Testing whether energies add for a hindered plane rotor

A plane rotor has H = −d²/dθ² + V with V = −cos θ + (1/2) cos 3θ, on 2π-periodic functions and in units of its rotational constant. E₀ is its lowest energy. The ground state has no node, so work among states even in θ. With c = cos θ ∈ [−1, 1], V = 2c³ − 5c/2. Let e₁ and e₂ be the corresponding energies with V replaced by V₁ = −5c/2 and by V₂ = 2c³. Prove or refute the claim E₀ ≥ e₁ + e₂.

Bounds are rounded outwards (lower ones down, upper ones up). Percentages and bounds on e₁ + e₂ come from the rounded numbers as printed.

Adding the two Hamiltonians counts the kinetic energy twice, so the claim is not automatic. For real W(θ), integrating ‖ψ′ + Wψ‖² by parts gives H = A†A + U, with A = d/dθ + W and U = V + W′ − W². As A†A ≥ 0, H ≥ inf U, and a number lies under U if the difference can be written with no negative term.

For V₁. Take ψ = 1 + c, so that ψ′ = −sin θ. Averaging over the normalized measure, ⟨cⁿ⁺²⟩/⟨cⁿ⟩ = (n + 1)/(n + 2) and odd moments vanish, so ⟨c²⟩ = 1/2. Then
  norm = ⟨c² + 2c + 1⟩ = 1/2 + 1 = 3/2
  kinetic = ⟨−c² + 1⟩ = −1/2 + 1 = 1/2
  potential = ⟨−5c³/2 − 5c² − 5c/2⟩ = −5/2
and e₁ ≤ (1/2 − 5/2)/(3/2) = −4/3 < −1.33.

For V₂. Take ψ = 1 − c, so that ψ′ = sin θ. Averaging over the normalized measure, ⟨cⁿ⁺²⟩/⟨cⁿ⟩ = (n + 1)/(n + 2) and odd moments vanish, so ⟨c²⟩ = 1/2 and ⟨c⁴⟩ = 3/8. Then
  norm = ⟨c² − 2c + 1⟩ = 1/2 + 1 = 3/2
  kinetic = ⟨−c² + 1⟩ = −1/2 + 1 = 1/2
  potential = ⟨2c⁵ − 4c⁴ + 2c³⟩ = −3/2
and e₂ ≤ (1/2 − 3/2)/(3/2) = −2/3 < −0.66.

For V. With W = a sin θ, U = 2c³ + a²c² + (a − 5/2)c − a², and inf U is largest near a = 0.411. For W = (1/2) sin θ,
  W′ = c/2 and W² = 1/4 − c²/4
  U = 2c³ + c²/4 − 2c − 1/4
  U + 1 = 2c³ + c²/4 − 2c + 3/4 = 2(c − 1/2)²(c + 1) + (1/4)(1 − c)² ≥ 0
so E₀ ≥ −1.

So e₁ + e₂ ≤ −1.99 < −1.00 ≤ E₀, and the claim is true here. Numerically (uncertified) e₁ ≈ −1.450, e₂ ≈ −0.754 and E₀ ≈ −0.380, so the sum is off by 262% of the zero-point energy (0.696).